Staging in an intercalation compound, with V₄, V₅, V₆, V₇, V₈ and μ

Each gallery of an infinite layered host is empty or full, n = 0 or 1, and full galleries must be at least 4 apart. The energy is the sum over i of w = V₄nᵢ₋₄nᵢ + V₅nᵢ₋₅nᵢ + V₆nᵢ₋₆nᵢ + V₇nᵢ₋₇nᵢ + V₈nᵢ₋₈nᵢ − μnᵢ. Bound the least energy per gallery, E₀, over all sequences, for (V₄, V₅, V₆, V₇, V₈, μ) = (3, 3, −1, −2, 2, 5), (8, 8, −3, 2, −6, 6) and (4, 4, 2, 5, −3, 13).

A sequence is a walk v → v′ on 19 states, the last eight symbols, and w(x) is the cost of appending x, with × if that is forbidden. For any function u, u(v′) − u(v) telescopes, so E₀ ≥ min [w + u(v′) − u(v)] over all steps. Any cycle's mean cost is an upper bound, and the best u reaches the minimum mean cycle.

For (3, 3, −1, −2, 2, 5), no step is cheaper than appending 1 to 01000000, so E₀ ≥ −2 − 5 = −7.

v | w(0) | w(1)
00000000 | 0 | −5
00000001 | 0 | ×
00000010 | 0 | ×
00000100 | 0 | ×
00001000 | 0 | −2
00010000 | 0 | −2
00010001 | 0 | ×
00100000 | 0 | −6
00100001 | 0 | ×
00100010 | 0 | ×
01000000 | 0 | −7
01000001 | 0 | ×
01000010 | 0 | ×
01000100 | 0 | ×
10000000 | 0 | −3
10000001 | 0 | ×
10000010 | 0 | ×
10000100 | 0 | ×
10001000 | 0 | 0

Write the state as abdegmqr. A linear program finds the best polynomial u of each degree.
Karp's algorithm finds the cycle (000001), which gives E₀ ≤ −1. Gaps are relative to the full range of the energy per gallery, from the minimum to the maximum mean cycle, 1.
Degree 1, 8 coefficients: u = (7g + 14m + 21q + 28r)/5 gives E₀ ≥ −7/5, a gap of 40%.
Degree 2, 18 coefficients: u = a − b + e + 2g + 3m + 4q + 4r − ag − 2am − aq + bm + 2br gives E₀ ≥ −1. Then no excess Δ = w + u(v′) − u(v) + 1 is negative:

v | u | Δ(0) | Δ(1)
00000000 | 0 | 1 | 0
00000001 | 4 | 1 | ×
00000010 | 4 | 0 | ×
00000100 | 3 | 0 | ×
00001000 | 2 | 0 | 2
00010000 | 1 | 0 | 2
00010001 | 5 | 0 | ×
00100000 | 0 | 0 | 0
00100001 | 4 | 0 | ×
00100010 | 4 | 0 | ×
01000000 | −1 | 3 | 0
01000001 | 5 | 0 | ×
01000010 | 3 | 0 | ×
01000100 | 3 | 0 | ×
10000000 | 1 | 0 | 1
10000001 | 5 | 0 | ×
10000010 | 4 | 0 | ×
10000100 | 2 | 1 | ×
10001000 | 2 | 0 | 4

Δ vanishes along 01000001 → 10000010 → 00000100 → 00001000 → 00010000 → 00100000 → 01000001, which repeats (000001), which is stage 6, so E₀ = (V₆ − μ)/6 = −1. Other cycles, such as (0000001), have no excess either. In all, 10 steps on 9 states lie on such cycles. The largest eigenvalue of their adjacency matrix is the root 1.1128 of x⁷ − x − 1, whose logarithm, 0.107, is the residual entropy per gallery. Now vary μ alone. As E₀ is concave, certificates at the crossings and limits (not shown) prove the whole table.

a ground state | E₀ | range
(0) | 0 | μ ≤ −2
(0000001) | (−2 − μ)/7 | −2 ≤ μ ≤ 5
(000001) | (−1 − μ)/6 | 5 ≤ μ ≤ 11
(0000010001) | (1 − μ)/5 | 11 ≤ μ ≤ 21
(0001) | (5 − μ)/4 | μ ≥ 21

For (8, 8, −3, 2, −6, 6), no step is cheaper than appending 1 to 10000000, so E₀ ≥ −6 − 6 = −12.

v | w(0) | w(1)
00000000 | 0 | −6
00000001 | 0 | ×
00000010 | 0 | ×
00000100 | 0 | ×
00001000 | 0 | 2
00010000 | 0 | 2
00010001 | 0 | ×
00100000 | 0 | −9
00100001 | 0 | ×
00100010 | 0 | ×
01000000 | 0 | −4
01000001 | 0 | ×
01000010 | 0 | ×
01000100 | 0 | ×
10000000 | 0 | −12
10000001 | 0 | ×
10000010 | 0 | ×
10000100 | 0 | ×
10001000 | 0 | −4

Karp's algorithm finds the cycle (000001), which gives E₀ ≤ −3/2. Gaps are relative to the full range, 35/18.
Degree 1, 8 coefficients: u = (12m + 24q + 33r − 15a − 15b − 15d − 12e)/5 gives E₀ ≥ −12/5, a gap of 46%.
Degree 2, 18 coefficients: u = (3m + 6q + 9r + 9ag + 6am + 12aq + 6bm + 3bq + 9br + 3dq − 12a − 9b − 6d − 3e)/2 gives E₀ ≥ −3/2. Then no excess Δ = w + u(v′) − u(v) + 3/2 is negative:

v | u | Δ(0) | Δ(1)
00000000 | 0 | 3/2 | 0
00000001 | 9/2 | 0 | ×
00000010 | 3 | 0 | ×
00000100 | 3/2 | 0 | ×
00001000 | 0 | 0 | 13/2
00010000 | −3/2 | 0 | 13/2
00010001 | 3 | 0 | ×
00100000 | −3 | 0 | 0
00100001 | 3/2 | 0 | ×
00100010 | 3/2 | 0 | ×
01000000 | −9/2 | 0 | 1/2
01000001 | 9/2 | 0 | ×
01000010 | 0 | 0 | ×
01000100 | 0 | 0 | ×
10000000 | −6 | 15/2 | 0
10000001 | −3/2 | 6 | ×
10000010 | 3 | 0 | ×
10000100 | −3/2 | 3 | ×
10001000 | −3/2 | 3/2 | 2

Δ vanishes along 01000001 → 10000010 → 00000100 → 00001000 → 00010000 → 00100000 → 01000001, which repeats (000001), which is stage 6, so E₀ = (V₆ − μ)/6 = −3/2. Other cycles, such as (00000001), have no excess either. In all, 11 steps on 10 states lie on such cycles. The largest eigenvalue of their adjacency matrix is the root 1.1049 of x⁸ − x² − 1, whose logarithm, 0.100, is the residual entropy per gallery. Now vary μ alone.

a ground state | E₀ | range
(0) | 0 | μ ≤ −6
(00000001) | (−6 − μ)/8 | −6 ≤ μ ≤ 6
(000001) | (−3 − μ)/6 | 6 ≤ μ ≤ 12
(0001) | (2 − μ)/4 | μ ≥ 12

For (4, 4, 2, 5, −3, 13), no step is cheaper than appending 1 to 10000000, so E₀ ≥ −3 − 13 = −16.

v | w(0) | w(1)
00000000 | 0 | −13
00000001 | 0 | ×
00000010 | 0 | ×
00000100 | 0 | ×
00001000 | 0 | −9
00010000 | 0 | −9
00010001 | 0 | ×
00100000 | 0 | −11
00100001 | 0 | ×
00100010 | 0 | ×
01000000 | 0 | −8
01000001 | 0 | ×
01000010 | 0 | ×
01000100 | 0 | ×
10000000 | 0 | −16
10000001 | 0 | ×
10000010 | 0 | ×
10000100 | 0 | ×
10001000 | 0 | −12

Karp's algorithm finds the cycle (0001), which gives E₀ ≤ −3. Gaps are relative to the full range, 3.
Degree 1, 8 coefficients: u = (16g + 32m + 48q + 64r)/5 gives E₀ ≥ −16/5, a gap of 6.7%.
Degree 2, 18 coefficients: u = 3g + 6m + 8q + 10r + ag − 3a − 2b − d gives E₀ ≥ −3. Then no excess Δ = w + u(v′) − u(v) + 3 is negative:

v | u | Δ(0) | Δ(1)
00000000 | 0 | 3 | 0
00000001 | 10 | 1 | ×
00000010 | 8 | 1 | ×
00000100 | 6 | 0 | ×
00001000 | 3 | 0 | 1
00010000 | 0 | 2 | 3
00010001 | 10 | 0 | ×
00100000 | −1 | 2 | 1
00100001 | 9 | 0 | ×
00100010 | 7 | 0 | ×
01000000 | −2 | 2 | 4
01000001 | 8 | 0 | ×
01000010 | 6 | 0 | ×
01000100 | 4 | 0 | ×
10000000 | −3 | 6 | 0
10000001 | 7 | 4 | ×
10000010 | 5 | 4 | ×
10000100 | 3 | 3 | ×
10001000 | 1 | 2 | 0

Δ vanishes along 00010001 → 00100010 → 01000100 → 10001000 → 00010001, which repeats (0001), which is stage 4, so E₀ = (V₄ + V₈ − μ)/4 = −3. No other cycle ties. A cheapest fault, …(0001) 000010001 (0001)…, pays 2 on 10001000 → 00010000, 3 on 00010000 → 00100001, 3 on 10000100 → 00001000 and 1 on 00001000 → 00010001, or 9 in all. Now vary μ alone.

a ground state | E₀ | range
(0) | 0 | μ ≤ −3
(00000001) | (−3 − μ)/8 | −3 ≤ μ ≤ 5
(0001) | (1 − μ)/4 | μ ≥ 5